Partition function of an Ising spin glass on a Möbius ladder of 8 rungs

Spins σ = ±1 on sites a to p have H = −ΣJσσ′ over 24 bonds.
J = 1: ab, ai, bc, cd, ck, dl, ef, em, fg, fn, go, hp, ij, kl, no, op
J = −1: ap, bj, de, gh, hi, jk, lm, mn
Bound ln Z at kT = 2.

Bounds are rounded outwards (lower ones down, upper ones up), and the gaps between them come from the printed numbers.

As a trial state, keep only the tree ap, bc, ck, de, dl, ef, fg, go, hi, hp, ij, jk, kl, lm, no. Correlations multiply along it, with t = tanh(1/2) = 0.4621, so the other bonds' J⟨σσ⟩ are: ab via phijkc, −t⁷; ai via ph, t³; bj via ck, t³; cd via kl, t³; em via dl, t³; fn via go, t³; gh via fedlkji, t⁸; mn via ldefgo, −t⁷; op via gfedlkjih, −t¹⁰. Gibbs–Bogoliubov adds (5t³ − 2t⁷ + t⁸ − t¹⁰)/T to 16 ln 2 + 15 ln cosh(1/2), so ln Z ≥ 13.135. Retuning the tree's correlations gives 13.268, with dl moving most, to 0.72.

If a random tree contains each bond with probability ρ, then H is the mean of tree models with couplings J/ρ, and convexity bounds ln Z from above. With the two trees
ab, ai, ap, bc, bj, cd, ck, de, dl, ef, em, gh, hi, no, op
ap, bc, cd, dl, ef, fg, fn, go, hp, ij, jk, kl, lm, mn, op
equally likely, ln Z ≤ 16 ln 2 + 9 ln cosh(1) + 6 ln cosh(1/2) ≤ 15.716. Over all 150,544 spanning trees, ρ is the effective resistance: 56/97 on ai, bj, ck, dl, em, fn, go, hp; about 0.65 on ab, ap, bc, cd, de, ef, fg, gh, hi, ij, jk, kl, lm, mn, no, op. The unrounded values give 15.460.

Any n sites can hold Σρ ≤ n − 1, and within that limit the best ρ evens out |J|/ρ. The densest part is the whole graph, with Σ|J| = 24 for 15 tree bonds. So ln Z ≤ 16 ln 2 + 15 ln cosh(4/5) ≤ 15.452, whatever the signs.

Splitting Z by the relative signs of some spins merges them into one, which feels the sum of their fields. Each line bounds one branch's ln Z with its own best ρ, after any constant ΣJσσ′/T among the merged spins.
a = j: field 2i − k − p; 15 ln 2 + ln cosh(1) + 12 ln cosh(19/24) + ln cosh(1/2) ≤ 14.374
a = −j: field 2b + k − p; 15 ln 2 + ln cosh(1) + 12 ln cosh(19/24) + ln cosh(1/2) ≤ 14.374
a = j = c: field b + d + 2i − p; 14 ln 2 + ln cosh(1) + 10 ln cosh(4/5) + 2 ln cosh(1/2) ≤ 13.2857
a = j = −c: field −b − d + 2i − 2k − p; 14 ln 2 + 2 ln cosh(1) + 10 ln cosh(17/20) + ln cosh(1/2) ≤ 13.9382
a = −j = c: field 3b + d + 2k − p; 14 ln 2 + ln cosh(3/2) + ln cosh(1) + 10 ln cosh(4/5) + ln cosh(1/2) ≤ 14.0210
a = −j = −c: field b − d − p; 14 ln 2 + 10 ln cosh(3/4) + 3 ln cosh(1/2) ≤ 12.6471
a = j = c = l: field b + 2d + 2i + k − m − p; 13 ln 2 + 2 ln cosh(1) + 8 ln cosh(7/8) + 2 ln cosh(1/2) ≤ 12.856
a = j = c = −l: field b + 2i − k + m − p; 13 ln 2 + ln cosh(1) + 8 ln cosh(13/16) + 3 ln cosh(1/2) ≤ 12.198
a = j = −c = l: field −b + 2i − k − m − p; 13 ln 2 + ln cosh(1) + 8 ln cosh(13/16) + 3 ln cosh(1/2) ≤ 12.198
a = j = −c = −l: field −b − 2d + 2i − 3k + m − p; 13 ln 2 + ln cosh(3/2) + 2 ln cosh(1) + 8 ln cosh(7/8) + ln cosh(1/2) ≤ 13.591
a = −j = c = l: field 3b + 2d + 3k − m − p; 13 ln 2 + 2 ln cosh(3/2) + ln cosh(1) + 8 ln cosh(13/16) + ln cosh(1/2) ≤ 13.669
a = −j = c = −l: field 3b + k + m − p; 13 ln 2 + ln cosh(3/2) + 8 ln cosh(3/4) + 3 ln cosh(1/2) ≤ 12.293
a = −j = −c = l: field b + k − m − p; 13 ln 2 + 8 ln cosh(3/4) + 4 ln cosh(1/2) ≤ 11.558
a = −j = −c = −l: field b − 2d − k + m − p; 13 ln 2 + ln cosh(1) + 8 ln cosh(13/16) + 3 ln cosh(1/2) ≤ 12.198
The table sums Z over these branches and those of further splits, giving each its own retuned tree for the lower bound. The spins are picked greedily for the upper bound, in an untimed search. Gaps are relative to ln Z − 16 ln 2, which by enumeration is 2.931.
spins merged | ln Z ≥ | ln Z ≤ | gap | time
aj | 13.439 | 15.068 | 56% | 0.2 s
ajc | 13.514 | 14.997 | 51% | 0.3 s
ajcl | 13.599 | 14.902 | 44% | 0.5 s
ajcle | 13.695 | 14.805 | 38% | 0.8 s
ajclen | 13.860 | 14.550 | 24% | 1 s
ajcleno | 13.943 | 14.333 | 13% | 2 s
ajclenoh | 14.017 | 14.067 | 1.7% | 1 s

Of eight rings of 4 bonds, abji, efnm and ghpo are frustrated. Enumeration gives the levels −18 (×12), −16 (×56), −14 (×172), −12 (×544), … and ln Z = 14.021. Bethe's choice ρ = 1 gives 13.973, which the bounds already show to be too low. At other temperatures, without branching, ln Z is bounded as follows.
T | tree ≥ | exact | reweighted ≤
8 | 11.20 | 11.28 | 11.39
4 | 11.57 | 11.84 | 12.26
1 | 20.36 | 21.21 | 25.30
1/2 | 38.08 | 38.57 | 48.72